Two-sided bounds on the π ionization energies of vinylene carbonate

Vinylene carbonate, C₃H₂O₃, is the planar ring O–C(O)–O–CH–CH, numbered 1 to 5 in that order, with O6 on C2. The ring atoms lie on a circle in the yz plane, with z pointing from its centre to C2 and numbers increasing from +z towards +y, and outside bonds are radial. Its bonds, and their symmetric copies, are O1–C2 = 1.37, O3–C4 = 1.36, C4–C5 = 1.35, C2–O6 = 1.19 and C–H = 1.09 Å. Ĥ is the Coulomb Hamiltonian of 8 π electrons (36 more are frozen) in 6 orbitals: π₁² π₂² π₃² π₄² of Hartree–Fock (RHF) in cc-pVDZ, and the 2 virtual π combinations closest to the STO-3G space. Its rounded integrals define a finite-basis problem, not the continuum one. Energies are in eV, with totals counted from E(RHF) = −339.356 Eh. The Fock levels are π₁ −19.78 (28% each on O1 and O3), π₂ −16.11 (46% each on O1 and O3), π₃ −14.49 (57% on O6), π₄ −9.86 (33% each on C4 and C5), π₅ 6.80 (46% each on C4 and C5) and π₆ 7.04 (60% on C2). Percentages are uncertified weights of orbitals on atoms and, below, of vectors in excitations i → a of the RHF determinant (only the largest are listed).

ψ is the lowest of 57 ¹A₁ states (in C₂v). Bound the vertical ionization energies I₁ ≤ I₂ ≤ …, counted within each symmetry, to ²B₁ and ²A₂ states of C₃H₂O₃⁺ in the same orbitals, with trial spaces of up to n + 1 holes and n particles (1h, 2h1p, …) and sharp floors under higher levels. Bounds are rounded outwards. Widths are taken from the printed bounds; other table entries, intermediate steps and diagnostics use unrounded values.

As exceptions, the intervals for I + ε and comparisons between bounds come from the printed numbers. In the tables, the Ritz value θ₁ is an upper bound, and so is rounded up.

A converged Temple bound fixes ψ's energy at −1.3524. Counted from there, Ritz values θ_j are upper bounds on I_j. Let W be the Gram matrix of their residuals, with W₁₁ = σ₁². Let β_m be level m + 1, rounded down after an untimed diagonalization and proved by a Cholesky factorization, so that I_(m+1) ≥ β_m. If θ_m < β_m, the eigenvalues of the m×m matrix θ_j δ_jk − W_jk/√((β_m − θ_j)(β_m − θ_k)) are lower bounds on I₁ to I_m (Lehmann; Temple for m = 1).

²B₁ has 108 states, beginning with 92% π₄ hole, 78% π₃ hole, 35% π₁ hole and 42% π₁ hole, and β₁ = 13.42, β₂ = 17.28 and β₃ = 19.22. The bare π₄ hole has θ = 9.861 + 1.352, and 31% of its variance is from 2h1p terms; its largest part is 26% π₃² π₄ → π₆². At 2h1p, θ₁ = 10.702, θ₂ = 14.413, W₁₁ = 25.13, W₂₂ = 24.15 and |W₁₂| = 1.602. Temple gives I₁ ≥ 10.702 − 25.13/(13.42 − 10.702) ≈ 1.45. For m = 2 the diagonal is 10.702 − 25.13/6.578 = 6.88 and 14.413 − 24.15/2.867 = 5.99, and the coupling 1.602/√(6.578×2.867) = 0.369, so I₁ ≥ 5.85 and I₂ ≥ 7.01.
space | size | ms | θ₁ | σ₁ | I₁ ≥ (m = 1) | I₁ ≥ (m = 2) | I₁ ≥ (m = 3) | I₂ without β₁ | I₃ without β₂
1h | 3 | 0.8 | 11.22 | 5.51 | −2.57 | −10.19 | – | [6.67, 15.85] | ≤ 21.14
2h1p | 19 | 0.5 | 10.71 | 5.01 | 1.45 | 5.85 | −4.05 | [7.83, 14.42] | [9.58, 18.30]
3h2p | 62 | 0.7 | 9.84 | 1.31 | 9.35 | 9.59 | 9.64 | [12.88, 13.54] | [14.01, 17.47]
4h3p | 97 | 1 | 9.805 | 0.675 | 9.678 | 9.743 | 9.754 | [13.339, 13.436] | [16.84, 17.31]
At 4h3p, m = 3 is 2.5 times as tight as Temple.

²A₂ has 102 states, beginning with 86% π₂ hole, 82% π₄² → π₅, 64% π₃ π₄ → π₅ and 60% π₂ π₃ → π₆, and β₁ = 16.49, β₂ = 20.53 and β₃ = 22.46. The bare π₂ hole has θ = 16.111 + 1.352, and 42% of its variance is from 2h1p terms; its largest part is 16% π₂ π₄² → π₅². At 3h2p, Temple gives I₁ ≥ 14.954 − 2.184²/(16.49 − 14.954) ≈ 11.84.
space | size | ms | θ₁ | σ₁ | I₁ ≥ (m = 1) | I₁ ≥ (m = 2) | I₁ ≥ (m = 3)
1h | 1 | 0.4 | 17.47 | 7.30 | – | – | –
2h1p | 17 | 0.7 | 16.26 | 5.75 | −127 | 7.29 | −12.31
3h2p | 58 | 1 | 14.96 | 2.18 | 11.84 | 12.49 | 12.28
4h3p | 93 | 1 | 14.87 | 1.35 | 13.74 | 14.54 | 14.62
At 2h1p, m = 2 is 16 times as tight as Temple.

The best bounds, including those from β, compare with Koopmans' theorem (ε is the Fock level, as rounded) as follows, for the distinct tabulated levels enclosed to within 2 eV:
state | largest part | I | width/I | Koopmans' −ε | I + ε
1 ²B₁ | 92% π₄ hole | [9.754, 9.805] | 0.52% | 9.86 | [−0.106, −0.055]
2 ²B₁ | 78% π₃ hole | [13.42, 13.436] | 0.12% | 14.49 | [−1.070, −1.054]
1 ²A₂ | 86% π₂ hole | [14.62, 14.87] | 1.7% | 16.11 | [−1.49, −1.24]
3 ²B₁ | 35% π₁ hole | [17.28, 17.31] | 0.17% | – | –